Γ₈⊗t₂ Jahn–Teller model with anharmonicity: which of two sectors lies lower

An electronic quartet is coupled to three degenerate vibrations aᵢ through Hermitian 4×4 matrices with ΓᵢΓₖ + ΓₖΓᵢ = 2δᵢₖ. Their number of quanta, N = Σaᵢ†aᵢ, has no cut-off, and in units of one quantum
H = N + 0.05N(N − 1) + 0.4ΣᵢΓᵢ(aᵢ + aᵢ†).
E₁ is the lowest energy among the states that H connects to a state with no quanta, and E₂ the same for a state of one quantum that ΣΓᵢaᵢ annihilates. Enclose E₂ − E₁.

Bounds, which may include a small safety margin, are rounded outwards (lower ones down, upper ones up), and pivots are rounded down. Gaps come from the printed numbers.

First sector. With A = ΣΓᵢaᵢ, anticommutation gives AA† + A†A = 2N + 3. So repeated A† generates a chain from N = 0, along which A†A takes the values 0, 3, 2, 5, 4, …. In this chain d(n) = ⟨n|H|n⟩ and β(n) = ⟨n−1|H|n⟩², counting sites from 0.
d(2j) = 2j + 0.05(2j)(2j−1) = 0.2j² + 1.9j, β(2j) = 0.16(2j).
d(2j+1) = (2j+1) + 0.05(2j+1)(2j) = 0.2j² + 2.1j + 1, β(2j+1) = 0.16(2j+3).
Thus d = 0, 1, 2.1, 3.3, 4.6, 6, 7.5, 9.1, … and β = 0, 0.48, 0.32, 0.8, 0.64, 1.12, 0.96, 1.44, ….

Second sector. The other chain is built likewise from N = 1, along which A†A takes the values 0, 5, 2, 7, 4, ….
d(2j) = (2j+1) + 0.05(2j+1)(2j) = 0.2j² + 2.1j + 1, β(2j) = 0.16(2j).
d(2j+1) = (2j+2) + 0.05(2j+2)(2j+1) = 0.2j² + 2.3j + 2.1, β(2j+1) = 0.16(2j+5).
Thus d = 1, 2.1, 3.3, 4.6, 6, 7.5, 9.1, 10.8, … and β = 0, 0.8, 0.32, 1.12, 0.64, 1.44, 0.96, 1.76, ….

In the first sector, ψ = (20, −11, 3, −1) has Σψ² = 531 and Σdψ² = 121 + 18.9 + 3.3 = 143.2, and the links subtract 2(220√0.48 + 33√0.32 + 3√0.8) ≥ 347.54, so ⟨H⟩ ≤ (143.2 − 347.54)/531 ≤ −0.384. For any weight q > 0, a link can lower the energy by at most qψ(n)² + (β/q)ψ(n−1)², by a completed square. So H ≥ diag R, with R(n) = d(n) − q(n) − β(n+1)/q(n+1) and q(0) = 0. In the second sector, q(2j) = 1.25(2j) and q(2j+1) = 0.5(2j+5) give
R(2j) = 0.2j² + 2.1j + 1 − 1.25(2j) − 0.32 = 0.2j² − 0.4j + 0.68,
R(2j+1) = 0.2j² + 2.3j + 2.1 − 0.5(2j+5) − 0.128 = 0.2j² + 1.3j − 0.528.
Beyond site 3, R(n) ≥ R(4) = 0.68 ≥ x = 0.467, so there the pivots of H − x, eliminated inwards by p(n) = d(n) − x − β(n+1)/p(n+1), are at least q(n). From q(4) = 5, rounding down:
p(3): 4.133 − 0.64/5 → 4.005
p(2): 2.833 − 1.12/4.005 → 2.553
p(1): 1.633 − 0.32/2.553 → 1.507
p(0): 0.533 − 0.8/1.507 → 0.002
All are positive, so E₂ ≥ 0.467 > −0.384 ≥ E₁.

Conversely, for E₂, ψ = (20, −12, 3, −1) has Σψ² = 554 and Σdψ² = 400 + 302.4 + 29.7 + 4.6 = 736.7, and the links subtract 2(240√0.8 + 36√0.32 + 3√1.12) ≥ 476.4, so ⟨H⟩ ≤ (736.7 − 476.4)/554 ≤ 0.47. For E₁, q(2j) = 0.64(2j) and q(2j+1) = 0.64(2j+3) give
R(2j) = 0.2j² + 1.9j − 0.64(2j) − 0.25 = 0.2j² + 0.62j − 0.25,
R(2j+1) = 0.2j² + 2.1j + 1 − 0.64(2j+3) − 0.25 = 0.2j² + 0.82j − 1.17.
Beyond site 3, R(n) ≥ R(5) = 1.27 ≥ x = −0.387, and from q(4) = 2.56:
p(3): 3.687 − 0.64/2.56 → 3.437
p(2): 2.487 − 0.8/3.437 → 2.254
p(1): 1.387 − 0.32/2.254 → 1.245
p(0): 0.387 − 0.48/1.245 → 0.001
Hence 0.851 ≤ E₂ − E₁ ≤ 0.47 + 0.387 = 0.857.

With more digits, and the two gaps' sum relative to the splitting of about 0.855:
last site kept | E₁ | E₂ | both gaps/splitting | decided | time
1 | [−0.413, −0.354] | [0.468, 0.501] | 0.11 | yes | 6 ms
2 | [−0.3862, −0.3828] | [0.4682, 0.4720] | 0.0084 | yes | 6 ms
3 | [−0.38590, −0.38566] | [0.46873, 0.46885] | 4.2e-4 | yes | 6 ms
4 | [−0.3857838, −0.3857774] | [0.4687417, 0.4687480] | 1.5e-5 | yes | 8 ms
So 0.854519 ≤ E₂ − E₁ ≤ 0.854532 from the last row, against 1 without the coupling. The last row's upper states have ⟨N⟩ ≈ 0.265, against ⟨N⟩ ≈ 1.29 (uncertified).

With the couplings scaled by λ:
λ | E₂ − E₁
0.25 | [0.985, 0.986]
0.5 | [0.948, 0.949]
0.75 | [0.902, 0.903]
1 | [0.854, 0.855]
1.25 | [0.806, 0.807]
1.5 | [0.759, 0.760]
2 | [0.672, 0.673]